²⁰Ne in the d5/2–s1/2–d3/2 shell model with a contact force, spin 0

²⁰Ne is modelled as two protons and two neutrons outside an inert ¹⁶O core, in the finite basis of the orbits 0d5/2, 1s1/2 and 0d3/2 at ε = 0, 0.9 and 5.1 MeV. They interact only through the contact force −C b³ δ(r₁ − r₂), for oscillator orbitals of length b, with C = 100 MeV for pairs of isospin 0 and 80 MeV for isospin 1. Bound E, the lowest of the 46 levels with spin I = 0.

Bounds are rounded outwards (lower ones down, upper ones up). Gaps come from the printed numbers, and each set of other percentages is rounded to sum to 100%, counting any unlisted rest.

Diagonal elements of the interaction V, in MeV:
d5/2–d5/2, J = 0…5: −4.00, −2.71, −0.91, −1.52, −0.38, −2.38
d5/2–s1/2, J = 2, 3: −0.79, −1.98 (T = 0) and −0.95, 0 (T = 1)
d5/2–d3/2, J = 1…4: −6.00, −2.38, −1.24, −2.38 (T = 0) and 0, −0.46, 0, −1.52 (T = 1)
s1/2–s1/2, J = 0, 1: −3.25, −4.07
s1/2–d3/2, J = 1, 2: −1.98, −1.19 (T = 0) and 0, −0.63 (T = 1)
d3/2–d3/2, J = 0…3: −2.67, −2.00, −0.53, −2.00
Between J = 0 pairs in d5/2, s1/2, d3/2, V ≈ [−4.00, −1.37, −3.27; −1.37, −3.25, −1.12; −3.27, −1.12, −2.67].

Average over all determinants of protons (d5/2)², neutrons (d5/2)². Pair counts times means of the unrounded V, isospin 0 then 1, are (7/3)·(−2.143) + (11/3)·(−0.800) for d5/2–d5/2. With Σε = 0, this centroid, taken without regard to spin, is −7.93.

H is the sum over 6 pairs of V + (ε₁ + ε₂)/3, whose lowest eigenvalues, with their (J, T), are at least −8.129 (1, 0), −6.461 (0, 1), −3.270 (3, 0) and −2.454 (1, 0). So E ≥ 6·(−8.129) ≥ −48.78. By Yang's bound one pair state holds at most 4·22/(2·24) = 11/6 pairs, so filling the multiplets gives E ≥ (11/2)·(−8.129) + (1/2)·(−6.461) ≥ −47.94.

Minimizing ⟨H⟩ over two-body density matrices that obey necessary conditions gives a lower bound. Coupled to good angular momentum, the matrix has 63 entries, with ⟨I²⟩ = 0. D, Q and G require ⟨O†O⟩ ≥ 0 for O = aa, a†a† and a†a, and T1 and T2 require ⟨O†O + OO†⟩ ≥ 0 for a†a†a† and a†a†a, in blocks labelled by the rank and isospin of O. Where a row's optimum clearly violates a block not yet imposed, one is named.
conditions | blocks, largest size | E ≥ | gap | violated eigenvalue | time
D | 10, 5 | −41.14 | 98% | G(0, 1): −0.53 | 20 ms
DQ | 20, 5 | −41.14 | 98% | G(0, 1): −0.53 | 30 ms
DG | 22, 8 | −26.41 | 10% | T2(1/2, 3/2): −0.042 | 70 ms
DQG | 32, 8 | −26.41 | 10% | T2(1/2, 3/2): −0.042 | 90 ms
+T1 | 45, 22 | −26.41 | 10% | T2(1/2, 3/2): −0.042 | 0.2 s
+T2 | 60, 66 | −25.10 | 2.3% | – | 0.9 s
From above, diagonalization (640 states, 20 ms) gives −24.72. So −25.10 ≤ E ≤ −24.72 MeV, with the lower bound from the +T2 row, whose own certificate isn't printed. Gaps to that upper bound are shares of 16.79 MeV, the trial state's gain below the centroid.

In the trial state, the DQG certificate's squares make up its gap of 1.69 MeV (G 50%, D 50%). Of its 12 G blocks, these matter most. Listed, from unrounded values, are the lowest eigenvalue at the DQ optimum, the MeV lost if the block is dropped, its squares' value in the trial state, and the main transitions in its leading square (where that is well determined).
block | eigenvalue | loss | value | transitions
(2, 0) | −0.31 | 2.6 | 0.33 | 44% d3/2→s1/2, 26% s1/2→d5/2, 20% d5/2→s1/2
(3, 0) | −0.17 | 1.7 | 0.25 | 48% d3/2→d5/2, 25% d5/2→d5/2, 18% d3/2→d3/2
(1, 0) | −0.12 | 0.38 | 0.01 | –
(0, 1) | −0.53 | 0.22 | 0.08 | 50% d5/2→d5/2, 36% d3/2→d3/2, 14% s1/2→s1/2
(2, 1) | −0.31 | 0.017 | 0.12 | 44% d3/2→s1/2, 28% s1/2→d5/2, 15% d5/2→s1/2

The orbits' occupations (uncertified), and the number of pairs in the fullest J = 0 isotriplet:
optimum | d5/2 | s1/2 | d3/2 | pairs
DQ | 2.14 | 1.07 | 0.80 | <0.001
DQG | 2.24 | 0.95 | 0.81 | 0.62
+T1 | 2.24 | 0.95 | 0.81 | 0.62
+T2 | 2.42 | 0.94 | 0.64 | 1.18
diagonalization | 2.36 | 1.01 | 0.63 | 1.26

The lowest level of each of these spins, with the same H, has these two lower bounds and upper bound:
I | DQG | +T2 | E ≤
0 | −26.41 | −25.10 | −24.72
2 | −25.57 | −24.25 | −20.80
4 | −23.29 | −21.47 | −18.39
6 | −18.97 | −16.35 | −11.03
8 | −10.83 | −8.44 | −8.43
Above the I = 0 level, I = 2 lies at 0.47 to 4.30, I = 4 lies at 3.25 to 6.71 and I = 6 lies at 8.37 to 14.07 MeV, and I = 8 lies above it too.